Particular solutions in a notched hexagon

The vertices are A(0, 0), B(3, 0), C(5, 1), D(5, 2), E(4, 2) and F(3, 3), anticlockwise. Enclose the lowest eigenvalues of the continuum −∇² with hard walls.

Bounds are rounded outwards (lower ones down, upper ones up), and the relative error ε is rounded up.

In polar coordinates about a corner, with θ = 0 on the next side and continuous across the polygon, write [ν] = J_ν(1.72r) sin νθ. If ν is a multiple of 180°/angle, this vanishes on both adjacent sides. The sum u of the terms below solves −∇²u = 1.72²u exactly, and is fitted to be small on the walls. Every fit starts from an accurate finite-element estimate of the level.

corner | angle | terms | r, θ at (2.8, 1.2) | value there
A | 45° | −1.74[4] | 3.046, 23.2° | −0.6937
B | 153.43° | 1.39[1.173] + 0.04[2.346] − 0.45[3.519] | 1.217, 72.9° | 0.8102
C | 116.57° | 0.19[1.544] − 0.94[3.088] + 0.02[4.633] | 2.209, 84.8° | 0.4192
D | 90° | −0.96[2] − 1[4] | 2.341, 20.0° | −0.5011
E | 225° | 0.99[4/5] + 0.71[8/5] − 1.02[12/5] − 0.93[16/5] − 1.44[4] | 1.442, 78.7° | 0.9741
F | 90° | 0.07[2] − 0.67[4] | 1.811, 38.7° | −0.0092

side | u at its midpoint, corner by corner | proved bound on its size along the side
AB | 0.0230 + 0.1004 + 0.1205 − 0.2533 = −0.0094 | 0.019
BC | −0.1451 − 0.3274 + 0.2226 + 0.2515 = 0.0016 | 0.012
CD | 0.4223 − 0.1245 − 0.1733 − 0.1221 = 0.0024 | 0.012
DE | 0.3508 − 0.2275 − 0.0390 − 0.0824 = 0.0019 | 0.0063
EF | −0.0550 − 0.1215 − 0.1840 + 0.3648 = 0.0043 | 0.0054
FA | 0.1140 + 0.0618 − 0.1172 − 0.0553 = 0.0033 | 0.012

On the disc of radius 1.1 about (2.8, 1.2), the angular mean of u is 1.000 J₀(1.72r), whose square integrates to 1.000²π×1.1²(J₀² + J₁²), with J₀ = 0.286 and J₁ = 0.581 at the rim. So ‖u‖ ≥ 1.26. Then ε = (wall maximum)√area/‖u‖ ≤ 0.019√8/1.26 ≤ 0.043, and Moler–Payne puts a level between 1.72²/(1 ± ε), in [2.83, 3.10]. It is λ₁, since finite elements prove λ₂ ≥ 5.83. Longer sums, with the wavenumber refitted, give:

terms | relative error ε | lower | upper | time
24 | 0.0012 | 2.9742 | 2.9814 | 0.3 s
32 | 8.6×10⁻⁵ | 2.97749 | 2.97802 | 0.4 s
40 | 6.6×10⁻⁶ | 2.977736 | 2.977776 | 0.4 s
48 | 4.5×10⁻⁷ | 2.9777549 | 2.9777576 | 0.5 s

With one corner left out and all 40 terms placed at the others, ε is 0.13 without E (ν = 4/5), 0.030 without B (ν = 1.173), 0.0027 without C (ν = 1.544), 1.1×10⁻⁵ without D (ν = 2), 9.5×10⁻⁶ without F (ν = 2) and 5.9×10⁻⁶ without A (ν = 4).

Higher levels are enclosed in the same way, and numbered by finite-element bounds on their neighbours.

level | the one before ≤ | the next ≥ | ε, 48 terms | enclosure
2 | 2.98 | 8.14 | 5.4×10⁻⁶ | 5.895524 to 5.895588
3 | 5.90 | 9.41 | 4.5×10⁻⁶ | 8.251968 to 8.252043
4 | 8.26 | 12.1 | 1.3×10⁻⁵ | 9.55282 to 9.55308